Positive kernels for the spin-½ chain with XX couplings 3/(4r² − 1) and a transverse field

Each site n ∈ ℤ has a spin Sₙ of length ½ (ħ = 1), and

H = Σₙ Σᵣ J(r) (SˣₙSˣₙ₊ᵣ + SʸₙSʸₙ₊ᵣ) + Σₙ [−0.25 Sᶻₙ],

with J(r) = 3/(4r² − 1) for every r ≥ 1. Bound the ground-state energy per site, e, with no cut-off on the range.

Bounds are rounded outwards (lower ones down, upper ones up), and each term of a lower bound, such as the self-energy, is rounded down. Gaps and percentages come from the printed numbers.

For a block of ℓ adjacent spins with total spin T, let Q(ℓ) = (Tˣ)² + (Tʸ)² ≥ 0. Summed over positions, it holds each pair at distance r < ℓ with weight 2(ℓ − r), and each [(Sˣₙ)² + (Sʸₙ)²] with weight ℓ. Since J = 1, 1/5, 3/35, 1/21, 1/33, 3/143, … is convex, the numbers a(ℓ) = [J(ℓ − 1) − 2J(ℓ) + J(ℓ + 1)]/2 are positive: a(4) = 4/385, a(5) = 4/1001, a(6) = 4/2145, a(7) ≈ 0.000987, …. Per site, the sum of a(ℓ)Q(ℓ) over ℓ ≥ 4 is ½G(0) [(Sˣₙ)² + (Sʸₙ)²] + Σᵣ G(r) [SˣₙSˣₙ₊ᵣ + SʸₙSʸₙ₊ᵣ], where G equals J for r ≥ 3 and continues inwards along a straight line, G(2) = 13/105, G(1) = 17/105 and G(0) = 1/5. G is called a positive kernel because this operator is nonnegative. Odd blocks have half-integer spin and Q ≥ 1/2, so it is even at least (1/2)[a(5) + a(7) + …] ≥ 0.0028.

Taking that operator out of H leaves J − G = 88/105 at r = 1 and 8/105 at r = 2, the short-range terms, and the self-energy −(1/10) [(Sˣₙ)² + (Sʸₙ)²] = −1/20. Apart from that constant, this is the sum of the translates of

K = (44/105) (Sˣ₁Sˣ₂ + Sʸ₁Sʸ₂ + Sˣ₂Sˣ₃ + Sʸ₂Sʸ₃) + (8/105) (Sˣ₁Sˣ₃ + Sʸ₁Sʸ₃) − (1/12) (Sᶻ₁ + Sᶻ₂ + Sᶻ₃),

and so at least K's lowest level per site. The sectors of K begin at 0.125 for total Sᶻ = −3/2 (1 state), −0.236 for −½ (3), −0.31954 for ½ (3) and −0.125 for 3/2 (1). So e ≥ −0.3196 − 0.05 + 0.0028 = −0.3668.

A matrix-product state of bond dimension 24, with blocks of over 49 spins bounded piecewise by Cauchy–Schwarz, gives e ≤ −0.2988. It has ⟨Q(4)⟩ = 0.59, ⟨Q(5)⟩ = 0.79, ⟨Q(6)⟩ = 0.78, ⟨Q(7)⟩ = 0.96 and ⟨Q(12)⟩ = 1.35. Its Σ a(ℓ)[⟨Q(ℓ)⟩ − min Q(ℓ)] over 4 ≤ ℓ ≤ 49 is 0.011, which is 16% of the gap from −0.2988 down to −0.3668.

Using only blocks with ℓ ≥ 6 gives G(0), …, G(4) ≈ 0.0769, 0.0676, 0.0583, 0.04895, 0.0396, so J − G ≈ 0.9324, 0.1417, 0.0368, 0.0080. Sharing each remaining term unevenly among its copies on five spins gives

K = 0.18 (Sˣ₁Sˣ₂ + Sʸ₁Sʸ₂) + 0.2862 (Sˣ₂Sˣ₃ + Sʸ₂Sʸ₃) + 0.2862 (Sˣ₃Sˣ₄ + Sʸ₃Sʸ₄) + 0.18 (Sˣ₄Sˣ₅ + Sʸ₄Sʸ₅) + 0.08 (Sˣ₁Sˣ₃ + Sʸ₁Sʸ₃) − 0.0183 (Sˣ₂Sˣ₄ + Sʸ₂Sʸ₄) + 0.08 (Sˣ₃Sˣ₅ + Sʸ₃Sʸ₅) + 0.0184 (Sˣ₁Sˣ₄ + Sʸ₁Sʸ₄) + 0.0184 (Sˣ₂Sˣ₅ + Sʸ₂Sʸ₅) + 0.008 (Sˣ₁Sˣ₅ + Sʸ₁Sʸ₅) − 0.08 Sᶻ₂ − 0.09 Sᶻ₃ − 0.08 Sᶻ₄.

The lowest sectors of K begin at −0.170 for total Sᶻ = −3/2, −0.297 for −½, −0.3015 for ½ and −0.257 for 3/2. So e ≥ −0.3015 − 0.0193 (self-energy) + 0.0008 (odd blocks) − 0.0001 (rounding of the couplings) = −0.3201.

Below, couplings that fit in a cluster are bounded by minimizing over density matrices with equal left and right marginals. The longer ones are each set to their least value, −0.5 J(r), or absorbed in a kernel that equals J at those distances. It is the straight line, or an optimized one that may hold any squares of weighted sums of 25 adjacent spins and reweight the odd blocks. A gap is the distance to −0.2988 as a fraction of |e| ≈ 0.2988.

spins | ΣJ beyond the cluster | bond by bond | gap | straight line | gap | optimized | gap | its time
3 | 0.30 | −0.468 | 57% | −0.344 | 15% | −0.341 | 14% | 0.1 s
4 | 0.21 | −0.445 | 49% | −0.325 | 8.8% | −0.325 | 8.8% | 0.2 s
5 | 0.17 | −0.393 | 32% | −0.319 | 6.8% | −0.318 | 6.4% | 0.2 s
6 | 0.14 | −0.380 | 27% | −0.311 | 4.1% | −0.311 | 4.1% | 0.2 s
7 | 0.12 | −0.362 | 21% | −0.310 | 3.7% | −0.310 | 3.7% | 0.5 s
8 | 0.10 | −0.356 | 19% | −0.3059 | 2.4% | −0.3055 | 2.2% | 3 s

Altogether −0.3055 ≤ e ≤ −0.2988. The lower bound comes from the table's optimized entry for eight spins, by a separate certificate that is not printed. On eight spins the optimized kernel leaves a gap of 0.0067, 8.5 times smaller than the 0.0572 from bounding far bonds one by one. The kernels there, and the uncertified means of SˣₙSˣₙ₊ᵣ + SʸₙSʸₙ₊ᵣ, are:

r | J | straight-line G | optimized G | mean with the optimized G | in the trial state
0 | – | 0.032 | 0.021 | – | –
1 | 1.0 | 0.029 | 0.018 | −0.315 | −0.308
2 | 0.20 | 0.027 | 0.015 | 0.190 | 0.180
3 | 0.086 | 0.024 | 0.014 | −0.163 | −0.145
4 | 0.048 | 0.022 | 0.012 | 0.151 | 0.123
5 | 0.030 | 0.019 | 0.012 | −0.147 | −0.106
6 | 0.021 | 0.017 | 0.012 | 0.167 | 0.097
7 | 0.015 | 0.014 | 0.013 | −0.185 | −0.088